Ground-state bootstrap of a double well coupled to two harmonic modes

On the whole of ℝ³, with ħ = 1, H = 0.5p_x² + 0.5p_y² + 0.125p_z² + V and
  V = 0.25(x² − 3)² + 0.25(y − x/2)² + (z − y)².
Bound the ground energy E₀ on both sides.

Bounds, including derived ones, are rounded outwards (lower ones down, upper ones up). Widths, growth factors and percentages come from the printed numbers.

Expanded, V = 0.25x⁴ − 1.4375x² − 0.25xy + 1.25y² − 2yz + z² + 2.25. The ground state is invariant under (x, y, z) → (−x, −y, −z). The partial derivatives of V are
  V_x = x³ − 2.875x − 0.25y
  V_y = −0.25x + 2.5y − 2z
  V_z = −2y + 2z
Stationarity, ⟨[H, O]⟩ = 0, gives
  O = xp_x: ⟨p_x²⟩ = ⟨x⁴⟩ − 2.875⟨x²⟩ − 0.25⟨xy⟩
  O = yp_y: ⟨p_y²⟩ = −0.25⟨xy⟩ + 2.5⟨y²⟩ − 2⟨yz⟩
  O = zp_z: ⟨p_z²⟩ = −8⟨yz⟩ + 8⟨z²⟩
  O = xp_y − yp_x: −⟨x³y⟩ − 0.25⟨x²⟩ + 5.375⟨xy⟩ − 2⟨xz⟩ + 0.25⟨y²⟩ = 0
  O = 0.25xp_z − zp_x: −⟨x³z⟩ − 0.5⟨xy⟩ + 3.375⟨xz⟩ + 0.25⟨yz⟩ = 0
So E₀ = ⟨ε⟩, with ε = 0.75x⁴ − 2.875x² − 0.5xy + 2.5y² − 4yz + 2z² + 2.25.

Every state has ⟨O†O⟩ ≥ 0, and the ground state also has ⟨O†[H, O]⟩ ≥ 0, as O cannot lower its energy. For O = ∂_x + W, with a polynomial W, these are ⟨P⟩ ≥ 0 and ⟨N⟩ ≥ 0, where
  P = xV_x + W² − W_x, N = ½V_xx − 2WV_x + 0.5W_x² + 0.5W_y² + 0.125W_z², and likewise in the other variables, with their own ⟨p²⟩ from above as the first term of P.

From below:
  O = ∂_x + 0.3x − 0.2y − 0.2z: P₁ = x⁴ − 2.785x² − 0.37xy − 0.12xz + 0.04y² + 0.08yz + 0.04z² − 0.3
  O = ∂_y − 0.2x + 1.4y − z: P₂ = 0.04x² − 0.81xy + 0.4xz + 4.46y² − 4.8yz + z² − 1.4
  O = ∂_z − 0.2x − y + 1.7z: P₃ = 0.04x² + 0.4xy − 0.68xz + y² − 11.4yz + 10.89z² − 1.7
  ε − 0.5P₁ − 0.5P₂ − 0.125P₃ = 0.25x⁴ − 1.5075x² + 0.04xy − 0.055xz + 0.125y² − 0.215yz + 0.11875z² + 3.3125
This equals 0.98 + Σ vᵀGv, where the positive pivots of G's Gaussian elimination show that it is a sum of squares:
  v = (x², 1), G = [0.25, −0.75825; −0.75825, 2.3325], pivots ≈ 0.25, 0.033
  v = (z, y, x), G = [0.11875, −0.1075, −0.0275; −0.1075, 0.125, 0.02; −0.0275, 0.02, 0.009], pivots ≈ 0.12, 0.028, 0.0018
Hence E₀ ≥ 0.98.

Give weight 1 to x and weight 2 to y, z and each momentum. Both conditions, for all O up to a total weight, and stationarity, for products of two such O, form a semidefinite program in the moments. Its least and greatest ⟨H⟩ bound E₀, and its duals are checked exactly. The width between the bounds is relative to the zero-point energy, E₀ − min V ≈ 2.11.

constraints | free moments | lower | upper | width | seconds
⟨V⟩ with position moments only | 7 | 0 | none | — | 0.009
weight 2, without ⟨O†[H, O]⟩ ≥ 0 | 6 | 1.09 | none | — | 0.01
weight 2 (8 operators) | 6 | 1.09 | 2.68 | 0.75 | 0.02
weight 3 (14 operators) | 15 | 1.97 | 2.68 | 0.34 | 0.05
weight 4 (35 operators) | 31 | 2.1090 | 2.136 | 0.013 | 0.2
weight 5 (56 operators) | 69 | 2.110692 | 2.1125 | 8.6×10⁻⁴ | 1
weight 6 (112 operators) | 107 | 2.11075073 | 2.11075081 | 3.8×10⁻⁸ | 13

Trial states give E₀ ≤ 2.28 (Hartree product) and E₀ ≤ 2.1107518 (34 oscillator states a variable). The bootstrap's upper bound passes the first at weight 4.

With constraints left out at weight 5, each bound's distance from the opposite end of the best interval, [2.11075073, 2.11075081], grows by the factor in brackets:

restriction | lower | upper
no product of two momenta | 2.1080 (×47) | 2.166 (×32)
⟨O†O⟩ only without momenta | 2.1092 (×26) | 2.130 (×11)
no O of weight 5 acts on x | 2.1090 (×30) | 2.136 (×14)
no O of weight 5 acts on y | 2.11033 (×7.2) | 2.123 (×7.0)
no O of weight 5 acts on z | 2.11035 (×6.8) | 2.123 (×7.0)

The same constraints bound other means. The further columns are uncertified.

mean of | certified at weight 5 | a loose optimum at weight 2, without ⟨O†[H, O]⟩ ≥ 0 | Hartree product state
x² | [2.3960, 2.4040] | 3.017 | 2.48
y² | [0.9561, 0.9655] | 0.97 | 0.86
z² | [0.818, 0.830] | 0.82 | 0.72
xy | [0.984, 0.998] | 1.09 | 1.08
yz | [0.6995, 0.7094] | 0.71 | 0.54
xz | [0.956, 0.972] | 1.03 | 1.08
x⁴ | [8.015, 8.051] | 9.103 | 8.40
p_x² | [0.8802, 0.8896] | 0.16 | 0.98

The loose optimum has ⟨x⁴⟩/⟨x²⟩² = 1.00, as if |x| took a single value, while the true ratio is in [1.386, 1.403]. A Gaussian with variances 0.23, 0.32 and 0.18, centred at (1.5, 0.76, 0.76), gives E₀ ≤ 2.314, above the best upper bound by 9.6% of the zero-point energy. The harmonic approximation min V + ½Σω, with min V ≈ 0 and ω ≈ 0.29, 1.70, 2.48, gives 2.235, which is provably too high.